Exactly solvable pieces for the SU(3) Heisenberg model on the ruby lattice with the short diagonals of its hexagons, J = (1, 1/2, 1/2)

SU(3) spins, each with three colours, sit on the infinite ruby lattice with the short diagonals of its hexagons. Its 2D cell has six sites (A1 to A6), and A2(1,0) is A2 shifted by (1,0) cells. Each cell's 18 bonds form three symmetry classes:
class 1, J₁ = 1: A1–A2(1,0), A1–A4(1,−1), A2–A4(0,−1), A3–A5(0,−1), A3–A6(1,−1), A5–A6(1,0) (making triangles)
class 2, J₂ = 1/2: A1–A3, A1–A5, A2–A3, A2–A6, A4–A5, A4–A6 (making hexagons)
class 3, J₃ = 1/2: A1–A2, A1–A4, A2–A4, A3–A5, A3–A6, A5–A6 (short diagonals, making triangles)
H = Σ J Pᵢⱼ counts each bond once, and Pᵢⱼ swaps two sites' colours. Bound the ground-state energy per site, e.

Decimal bounds are rounded outwards (lower ones down, upper ones up). Gaps and percentages come from the printed numbers.

Let pₖ be the mean of ⟨P⟩ over class k. The classes have 1, 1 and 1 bonds per site, so e = p₁ + (1/2)p₂ + (1/2)p₃. An operator inequality on a small piece, averaged over its symmetry copies, constrains p₁, p₂ and p₃ in any state. Minimizing e under such constraints gives a lower bound. A piece's sites are numbered as listed. The sum C of all swaps within a set equals Σ (column − row) over the boxes of its Young diagram, which has at most three rows, and subsets' diagrams combine by the Littlewood–Richardson rule. Diagrams are given by row lengths, in the order of the C terms.

Single bonds allow −1 ≤ p₁, p₂, p₃ ≤ 1, so e ≥ −2, with the optimum p = (−1, −1, −1).

Stars.
(a) On the four-arm star {A1, A2, A4, A2(1,0), A4(1,−1)}, P₁₂+P₁₃+P₁₄+P₁₅ = C(1…5) − C(2…5) has minimum −2, at [2,2,1] [2,2] (C = −2, 0) and [3,1,1] [3,1] (C = 0, 2), and next −1, at [4,1] [4] (C = 5, 6). Its bonds 1–4, 1–5 (class 1) and 1–2, 1–3 (class 3) give 2p₁ + 2p₃ ≥ −2, which the last optimum's −4 violates.
(b) The four-arm star {A1, A3, A5, A2(1,0), A4(1,−1)} has the levels of (a). Its bonds 1–4, 1–5 (class 1) and 1–2, 1–3 (class 2) give 2p₁ + 2p₂ ≥ −2, which the last optimum's −4 violates.
By (a) and (b), e = (1/4)(2p₁ + 2p₃) + (1/4)(2p₁ + 2p₂) ≥ −1/2 − 1/2 = −1, now at p = (−1, 0, 0).

Simplices gain nothing, as p = (−1, 0, 0) still satisfies all 3 inequalities kept for these pieces, which aren't listed here.

Complete multipartite pieces.
(c) On the square {A1, A2, A3, A4} (opposite corners first), P₁₃+P₁₄+P₂₃+P₂₄ = C(1…4) − C(3,4) − C(1,2) has minimum −2, at [2,1,1] [2] [1,1] (C = −2, 1, −1) and [2,2] [2] [2] (C = 0, 1, 1), up to swapping like groups of sites, and next 0, for example at [2,1,1] [1,1] [1,1] (C = −2, −1, −1). Its bonds 1–3, 2–3 (class 2) and 1–4, 2–4 (class 3) give 2p₂ + 2p₃ ≥ −2, which the last optimum's 0 satisfies.
They gain nothing, as p = (−1, 0, 0) still satisfies both inequalities kept for these pieces. The other is 2p₁ + 2p₂ ≥ −2, from equal weights on the square {A1, A6(1,0), A5, A2(1,0)} (opposite corners first).

Pieces with weighted inner bonds gain nothing, as p = (−1, 0, 0) still satisfies all 48 inequalities kept for these pieces, which aren't listed here.

Trial states give upper bounds.
A group of n sites, antisymmetrized in n colours, has P = −1 inside. Between groups of n and m sites with s colours in common, ⟨P⟩ = s/(nm).
Colour {A1, A4(1,−1)} with 1,2, {A2} with 3, {A3, A6(1,−1)} with 1,2 and {A5} with 3, and repeat in every cell. Then p₁ = (2 × (−1) + 4 × 0)/6 = −1/3, p₂ = (4 × 0 + 2 × 1/2)/6 = 1/6 and p₃ = (4 × 0 + 2 × 1/2)/6 = 1/6, so e ≤ −1/6 < −0.1666.
Colour {A1, A2(1,0), A4(1,−1)} with 1,2,3 and {A3, A5(0,−1), A6(1,−1)} with 1,2,3, and repeat in every cell. Then p₁ = −1, p₂ = 1/3 and p₃ = 1/3, so e ≤ −2/3 < −0.6666.
Random colours have e = 2/3, and the second state gains 4/3 on that.

Each row keeps the pieces above it, except in the last column. Gaps run from the exact fractions above to the −2/3 of the second state, relative to that gain.
pieces added | inequalities kept for these pieces (the strongest for each left side) | e ≥ | gap | e ≥ from these and single bonds
single bonds | 6 | −2.0000 | 100% | −2.0000
stars | 16 | −1.0000 | 25% | −1.0000
simplices | 3 | −1.0000 | 25% | −2.0000
complete multipartite pieces | 2 | −1.0000 | 25% | −1.5000
pieces with weighted inner bonds | 48 | −1.0000 | 25% | −1.4286
The last column also rests on:
  p₁ + 3p₂ + 4p₃ ≥ −4, from weights 2 (3–4, 3–5) and 1 (1–2, 1–3, 1–4, 1–5) on the 5-site piece {A1, A2(1,0), A2, A3, A4}
  p₁ + 4p₂ + 3p₃ ≥ −4, from weights 2 (3–4, 3–5) and 1 (1–2, 1–3, 1–4, 1–5) on the 5-site piece {A1, A2(1,0), A3, A2, A5}
  for complete multipartite pieces, e = p₁ + (1/4)(2p₂ + 2p₃) ≥ −1 − 1/2 = −3/2
  for pieces with weighted inner bonds, e = (6/7)p₁ + (1/14)(p₁ + 3p₂ + 4p₃) + (1/14)(p₁ + 4p₂ + 3p₃) ≥ −6/7 − 2/7 − 2/7 = −10/7
Of the inequalities kept in all rows together, 63 aren't printed above, as no bound in the table needs them.

So −1.0000 ≤ e ≤ −0.6666. The second state leaves slack 2/3 in (a) and 2/3 in (b). Multiplied by 1/4 and 1/4, that is 50% and 50% of the gap of 1/3. With e ≤ −2/3, single bonds and the lettered inequalities force p₁ ≤ −0.166; −0.834 ≤ p₂ ≤ 0.667; −0.834 ≤ p₃ ≤ 0.667. Separable pairs have p₁ ≥ 0, so there are entangled bonds in class 1.

Varying J₂ alone also uses:
  2p₁ + 2p₂ + 2p₃ ≥ −2, from equal weights on the six-arm star {A1, A2, A3, A4, A5, A2(1,0), A4(1,−1)}
  4p₂ − p₃ ≥ −3, from weights 2 (1–2, 1–3) and −1 (2–3) on the triangle {A1, A3, A5}
The bound is then a broken line:
J₂ | optimal p | e ≥
0 to 1 | (−1, 0, 0) | −1
1 to 2 | (−1/4, −3/4, 0) | −1/4 − (3/4)J₂